Relaxation rate of a birth–death process with saturable gain

A count n = 0, 1, 2, … rises by one at rate b(n) = 16n²/(n² + 1) + 16(n + 1)/(n + 2) (cooperative self-activation + saturable gain) and falls by one at rate d(n) = 0.5n(n + 4) + 6 min(n, 4) (recombination with an excess partner + service). Bound the generator's gap Δ, with no cut-off on n.

Bounds are rounded outwards (lower ones down, upper ones up), and the constant B in Hardy's inequality is rounded up. Percentages come from the printed bounds.

For any observable f, the differences f(n+1) − f(n) decay under a tridiagonal matrix whose row n is −d(n), a(n) = b(n) + d(n+1), −b(n+1). Constants drop out, so its lowest level is Δ. A positive trial vector with successive ratios v(n) gives Chen's Barta-type bound Δ ≥ inf κ(n), κ = a(n) − d(n)/v(n−1) − b(n+1)v(n).
With v = 1, κ = (2n⁷ + 19n⁶ + 73n⁵ + 121n⁴ + 77n³ − 254n² − 474n − 196)/[2(n + 2)(n + 3)(n² + 1)(n² + 2n + 2)] for n ≥ 4, and runs −13/6, 101/30, 8.1, 10.3, 5.79, 7.03, …. Its least value is at n = 0, and gives no bound.

From π(n+1)/π(n) = b(n)/d(n+1), the equilibrium π runs 0.1987, 0.1870, 0.1939, 0.1687, 0.1147, 0.0701, 0.0378, 0.0179, 0.0074, 0.0027, …, with median 2 and peaks at 0 and 2. Hardy's inequality gives Δ ≥ 1/(4B), where B is the largest product of a tail's probability and the resistance Σ1/(πb) between it and the median. From the unrounded π, the largest on each side are 0.1987 × 0.9157 for n ≤ 0 and 0.2517 × 0.4258 for n ≥ 4. So Δ ≥ 1/(4 × 0.182) ≥ 1.37.

To force κ ≥ x, take p(n) = b(n+1)v(n) from the pivots p(n) = a(n) − x − b(n)d(n)/p(n−1). Long values of b, d and a are shown to five digits, but used unrounded:
n | b | d | a | p at x = 5.3, rounded down | at 5.4, up
0 | 8 | 0 | 16.5 | 11.2 | 11.1
1 | 56/3 | 8.5 | 110/3 | 17.2 | 17
2 | 24.8 | 18 | 53.3 | 22 | 21.7
3 | 27.2 | 28.5 | 67.2 | 26.6 | 26.1
4 | 1448/51 | 40 | 7639/102 | 26.8 | 26
5 | 2648/91 | 46.5 | 7562/91 | 27.3 | 25.7
6 | 1094/37 | 54 | 6813/74 | 28.2 | 24.6
7 | 6728/225 | 62.5 | 101.90 | 30.3 | 20.6
8 | 392/13 | 72 | 2929/26 | – | 1.87
9 | 30.350 | 82.5 | 124.35 | – | −1220
As p(7) ≥ b(8), continue with v = 1. Then κ(8 + j) − 5.3 ≥ (5j⁷ + 301j⁶ + 7725j⁵ + 109439j⁴ + 922912j³ + 4623082j² + 12695480j + 14667800)/[5(j + 11)(j + 10)(j² + 18j + 82)(j² + 16j + 65)] ≥ 0, so Δ ≥ 5.3. The pivot −1220 shows that a finite block has a level at or below 5.4, so Δ ≤ 5.4.

The same two tests, with x optimized:
pivots kept | tail v | Δ ≥ | Δ ≤ | width over the best upper bound | seconds
2 | 1 | 1.37 | 10.5 | 171% | 0.4
4 | 1 | 5.08 | 6.88 | 34% | 0.4
6 | 1 | 5.23 | 5.80 | 11% | 0.3
8 | 1 | 5.324 | 5.436 | 2.1% | 0.3
10 | 1 | 5.3415 | 5.355 | 0.25% | 0.4
12 | 1 | 5.34330 | 5.34421 | 0.017% | 0.4
14 | 1 | 5.34340 | 5.34345 | <0.001% | 0.4

So 5.34340 ≤ Δ ≤ 5.34345, a width of under 0.001% of the upper bound. Hardy reaches 26% of that bound. The test function n has ⟨b⟩/Var n ≈ 21.8/3.66, about 1.11 times that bound (uncertified).